A ladder of bounds on the lowest ¹Σ⁺, ³Σ⁺ and ³Π levels of BeH₃⁵⁺ (line with spacings R, 3R/2 and R, R = 1.25 bohr)

Two electrons move in the continuum around fixed nuclei: Be, H(1), H(2) and H(3) lie on a line in that order, with spacings R, 3R/2 and R, where R = 1.25. In atomic units Ĥ = h₁ + h₂ + 1/r₁₂, with h = −∇²/2 − 4/r_Be − 1/r_H(1) − 1/r_H(2) − 1/r_H(3). Energies omit the nuclear repulsion, 1/1.25 + 4/1.25 + 1/1.875 + 1/3.125 + 4/3.125 + 4/4.375 ≈ 7.048. The point group is C∞v, of whose rotations about the z axis only multiples of 45° are used to sort the states. In each of the sectors ¹Σ⁺ (totally symmetric), ³Σ⁺ and ³Π (transforming like x), the levels are E₀ ≤ E₁ ≤ …, with each multiplet counted once. Enclose E₀.

Bounds are rounded outwards (lower ones and ρ down, upper ones up). Percentage gaps come from the printed numbers.

The simplest bound unites the centres. With the hydrogen-like g_A = −∇²/2 − 7/r_A, h = (4/7)g_Be + (1/7)g_H(1) + (1/7)g_H(2) + (1/7)g_H(3), so dropping the repulsion and filling each g's shells gives at least −49 for singlets (1s²) and −30.625 for triplets (1s 2s). The states of h below −1.47 are counted by the eigenvalues above 1 of its Birman–Schwinger kernel. Expanding that in 1540 Sturmians, with a bound on the rest, shows that eigenvalue number 19 is at most 0.978, so there are only 18: 8×σ + 4×π + δ. Gaussian orbitals |i⟩ approximate those, and 5×σ + δ + 2×π more allow for correlation. Bounds on their residuals prove h ≥ Σ eᵢ|i⟩⟨i| − 1.47(1 − P), where P projects on all 29. These are the main ones used below, with their radius about the centre of charge, their mean inverse distance from each kind of centre (which shows where they sit) and their e:

orbital | √⟨r²⟩ | ⟨1/r_Be⟩ | ⟨1/r_H(1)⟩ | ⟨1/r_H(2)⟩ | ⟨1/r_H(3)⟩ | e
1σ | 1.31 | 4.00 | 0.81 | 0.32 | 0.23 | −9.360
2σ | 1.03 | 0.99 | 1.53 | 0.49 | 0.30 | −4.016
1π | 1.65 | 1.04 | 0.72 | 0.33 | 0.24 | −3.225
3σ | 2.21 | 0.82 | 0.55 | 0.60 | 0.40 | −2.971
4σ | 2.2 | 0.64 | 0.53 | 0.91 | 0.60 | −2.922
5σ | 2.4 | 0.55 | 0.66 | 0.63 | 0.77 | −2.208
2π | 2.1 | 0.52 | 0.59 | 0.49 | 0.34 | −2.137
3π | 3.1 | 0.49 | 0.44 | 0.28 | 0.23 | −1.703
4π | 3.0 | 0.40 | 0.40 | 0.47 | 0.43 | −1.592

¹Σ⁺ has 13·14/2 (σ⊗σ) + 6·7/2 (π⊗π) + 2·3/2 (δ⊗δ) = 115 configurations. ³Σ⁺ has 13·12/2 (σ⊗σ) + 6·5/2 (π⊗π) + 2·1/2 (δ⊗δ) = 94 configurations. ³Π has 13·6 (σ⊗π) + 6·2 (π⊗δ) = 90 configurations. Without repulsion a configuration has its bare energy, the sum of its e. A state with an electron outside P is only known to lie above −9.360 − 1.47 = −10.830, a ceiling on every bound from these orbitals. Bazley's projection restores part of the repulsion: by Cauchy–Schwarz, 1/r₁₂ is at least the operator that is (Q r₁₂ Q)⁻¹ on a set Q of configurations and 0 elsewhere, so that replacement lowers every level.

Alone in Q, a configuration is lifted by 1/⟨r₁₂⟩, which is less than its true ⟨1/r₁₂⟩, while the others stay at their bare energies. The lowest few are:

sector | configuration | bare | ⟨r₁₂⟩ | bare + 1/⟨r₁₂⟩ | ⟨1/r₁₂⟩
¹Σ⁺ | (1σ)² | −9.360 − 9.360 = −18.720 | 0.5480 | −16.90 | 2.50
¹Σ⁺ | 1σ 2σ | −9.360 − 4.016 = −13.376 | 1.345 | −12.63 | 0.997
¹Σ⁺ | 1σ 3σ | −9.360 − 2.971 = −12.331 | 1.943 | −11.82 | 0.821
¹Σ⁺ | 1σ 4σ | −9.360 − 2.922 = −12.282 | 2.577 | −11.89 | 0.602
³Σ⁺ | 1σ 2σ | −9.360 − 4.016 = −13.376 | 1.399 | −12.66 | 0.845
³Σ⁺ | 1σ 3σ | −9.360 − 2.971 = −12.331 | 1.980 | −11.83 | 0.705
³Σ⁺ | 1σ 4σ | −9.360 − 2.922 = −12.282 | 2.588 | −11.90 | 0.517
³Σ⁺ | 1σ 5σ | −9.360 − 2.208 = −11.568 | 2.882 | −11.22 | 0.505
³Π | 1σ 1π | −9.360 − 3.225 = −12.585 | 1.289 | −11.81 | 0.935
³Π | 1σ 2π | −9.360 − 2.137 = −11.497 | 2.442 | −11.09 | 0.505
³Π | 1σ 3π | −9.360 − 1.703 = −11.063 | 2.631 | −10.68 | 0.478
³Π | 1σ 4π | −9.360 − 1.592 = −10.952 | 3.395 | −10.66 | 0.383

With Q made of all configurations of the lowest orbitals (13 s in all), each sector's first two levels are bounded as follows:

orbitals | size of Q in ¹Σ⁺ | E₀ ≥ | E₁ ≥ | size of Q in ³Σ⁺ | E₀ ≥ | E₁ ≥ | size of Q in ³Π | E₀ ≥ | E₁ ≥
1 | 1 | −16.896 | −13.376 | 0 | −13.376 | −12.331 | 0 | −12.585 | −11.497
2 | 3 | −16.872 | −12.614 | 1 | −12.662 | −12.331 | 0 | −12.585 | −11.497
4 | 4 | −16.868 | −12.612 | 1 | −12.662 | −12.331 | 2 | −11.808 | −11.497
5 | 7 | −16.860 | −12.603 | 3 | −12.650 | −12.282 | 3 | −11.807 | −11.497
7 | 16 | −16.827 | −12.587 | 10 | −12.638 | −11.944 | 5 | −11.804 | −11.497
12 | 25 | −16.821 | −12.580 | 16 | −12.633 | −11.943 | 14 | −11.794 | −11.068
18 | 47 | −16.812 | −12.577 | 34 | −12.630 | −11.943 | 36 | −11.777 | −11.060
24 | 73 | −16.764 | −12.542 | 56 | −12.613 | −11.936 | 60 | −11.767 | −11.059
29 | 115 | −16.594 | −12.518 | 94 | −12.595 | −11.931 | 90 | −11.731 | −11.041

For a normalized ψ of K symmetrized correlated Gaussians, λ = ⟨Ĥ⟩ is an upper bound and r = (Ĥ − λ)ψ is the residual. If λ < ρ ≤ E₁, then (Ĥ − E₀)(Ĥ − ρ) ≥ 0, which gives Temple's E₀ ≥ λ − ‖r‖²/(ρ − λ). Even with half its kinetic energy, h is certified to stay above −19.8. So with T the electrons' kinetic energy and any s > 0, Ĥ + c ≥ (T + s)/2 for c = 39.6 + s/2. Dividing the product by Ĥ + c discounts the residual's short wavelengths, and gives the weighted bound E₀ ≥ λ − μ(ρ + c)/(ρ − λ) for a certified μ ≥ 2⟨r|(T + s)⁻¹|r⟩. Both norms are rounded up far enough to cover the rounding of λ.

¹Σ⁺ has ρ = −12.518, s = 10 and c = 44.6:

K | λ | ‖r‖² | μ | Temple's bound | weighted bound | seconds
2 | −16.029 | 119 | 0.713 | −50.0 | −22.545 | 0.05
4 | −16.278 | 83.1 | 0.203 | −38.4 | −18.011 | 0.1
8 | −16.359 | 39.5 | 0.0279 | −26.7 | −16.593 | 0.2
16 | −16.3700 | 18.8 | 0.00442 | −21.26 | −16.4069 | 0.4
32 | −16.37173 | 8.67 | 0.000472 | −18.63 | −16.37566 | 1.1
64 | −16.371913 | 2.36 | 2.64×10⁻⁵ | −16.985 | −16.372133 | 3.0
128 | −16.3719229 | 1.23 | 1.81×10⁻⁶ | −16.692 | −16.3719380 | 9.7

In the last row ρ − λ = 3.8539229, so the weighted bound subtracts 1.81×10⁻⁶·32.082/3.8539229 ≤ 0.0000151.

³Σ⁺ has ρ = −11.931, s = 10 and c = 44.6:

K | λ | ‖r‖² | μ | Temple's bound | weighted bound | seconds
4 | −12.427 | 53.7 | 0.190 | −120.7 | −24.942 | 0.09
8 | −12.522 | 37.8 | 0.0826 | −76.5 | −17.088 | 0.2
16 | −12.564 | 21.5 | 0.0265 | −46.6 | −13.932 | 0.4
32 | −12.577 | 12.0 | 0.00600 | −31.2 | −12.881 | 1.1
64 | −12.5804 | 4.98 | 0.000728 | −20.25 | −12.6171 | 2.9
128 | −12.58074 | 1.69 | 6.27×10⁻⁵ | −15.19 | −12.58390 | 8.9
256 | −12.580762 | 1.11 | 7.99×10⁻⁶ | −14.29 | −12.581164 | 34

In the last row ρ − λ = 0.649762, so the weighted bound subtracts 7.99×10⁻⁶·32.669/0.649762 ≤ 0.000402.

³Π has ρ = −11.041, s = 10 and c = 44.6 (its Gaussians also reach ³Φ, which Bazley's bound puts above −10.830):

K | λ | ‖r‖² | μ | Temple's bound | weighted bound | seconds
4 | −11.618 | 51.9 | 0.156 | −101.6 | −20.692 | 0.1
8 | −11.691 | 29.2 | 0.0307 | −56.7 | −13.277 | 0.3
16 | −11.708 | 13.5 | 0.00770 | −32.0 | −12.096 | 0.8
32 | −11.7126 | 6.65 | 0.00130 | −21.62 | −11.7776 | 1.9
64 | −11.71318 | 3.02 | 0.000192 | −16.21 | −11.72277 | 5.2
128 | −11.71325 | 2.23 | 3.85×10⁻⁵ | −15.04 | −11.71518 | 17
256 | −11.713264 | 1.24 | 1.25×10⁻⁵ | −13.56 | −11.713888 | 59

In the last row ρ − λ = 0.672264, so the weighted bound subtracts 1.25×10⁻⁵·33.559/0.672264 ≤ 0.000624.

Here are the lower bounds together. In brackets is each one's gap to the best upper bound, relative to the ionization energy (the ion's ground energy, from a separate trial function, less this level's upper bound: −9.355 + 16.371 = 7.016 for ¹Σ⁺, −9.355 + 12.580 = 3.225 for ³Σ⁺, −9.355 + 11.713 = 2.358 for ³Π).

method | ¹Σ⁺ | ³Σ⁺ | ³Π
united centres | −49 (465%) | −30.625 (560%) | −30.625 (802%)
bare | −18.720 (33%) | −13.376 (25%) | −12.585 (37%)
Bazley, one configuration | −16.896 (7.5%) | −12.662 (2.5%) | −11.809 (4.1%)
Bazley, 29 orbitals | −16.594 (3.2%) | −12.595 (0.44%) | −11.731 (0.75%)
Temple | −16.692 (4.6%) | −14.29 (53%) | −13.56 (78%)
weighted | −16.3719380 (0.00022%) | −12.581164 (0.012%) | −11.713888 (0.026%)
E₀ ∈ | [−16.3719380, −16.3719229] | [−12.581164, −12.580762] | [−11.713888, −11.713264]

³Σ⁺ − ¹Σ⁺ is in [3.7907589, 3.7911760], and the first row whose bound on ³Σ⁺ proves that order is "bare". ³Π − ¹Σ⁺ is in [4.6580349, 4.6586740], and the first row whose bound on ³Π proves that order is "bare". Adding at least 7.047 for the centres puts ¹Σ⁺ above −9.325, at least 4.272 above separated ground-state Be²⁺ + H⁺ + H⁺ + H⁺ (at most −(4 − 5/16)² ≤ −13.597, by a screened 1s² trial function). Adding at least 7.047 for the centres puts ³Σ⁺ above −5.535, at least 2.965 above separated ground-state Be³⁺ + H + H⁺ + H⁺ (−8 − 1/2 = −8.5). The lowest triplet is ³Σ⁺, as the same methods give ³Π ≥ −11.713888 and at least −10.830 in every other sector. The last trial functions have these means, which are not bounds (Σ runs over the electrons, and equivalent centres are averaged):

state | kinetic energy | r₁₂ | 1/r₁₂ | Σ1/r_Be | Σ1/r_H(1) | Σ1/r_H(2) | Σ1/r_H(3)
¹Σ⁺ | 13.603 | 0.622 | 2.183 | 7.354 | 1.635 | 0.645 | 0.460
³Σ⁺ | 9.665 | 1.64 | 0.730 | 4.818 | 2.247 | 0.892 | 0.566
³Π | 9.429 | 1.53 | 0.792 | 4.823 | 1.500 | 0.668 | 0.475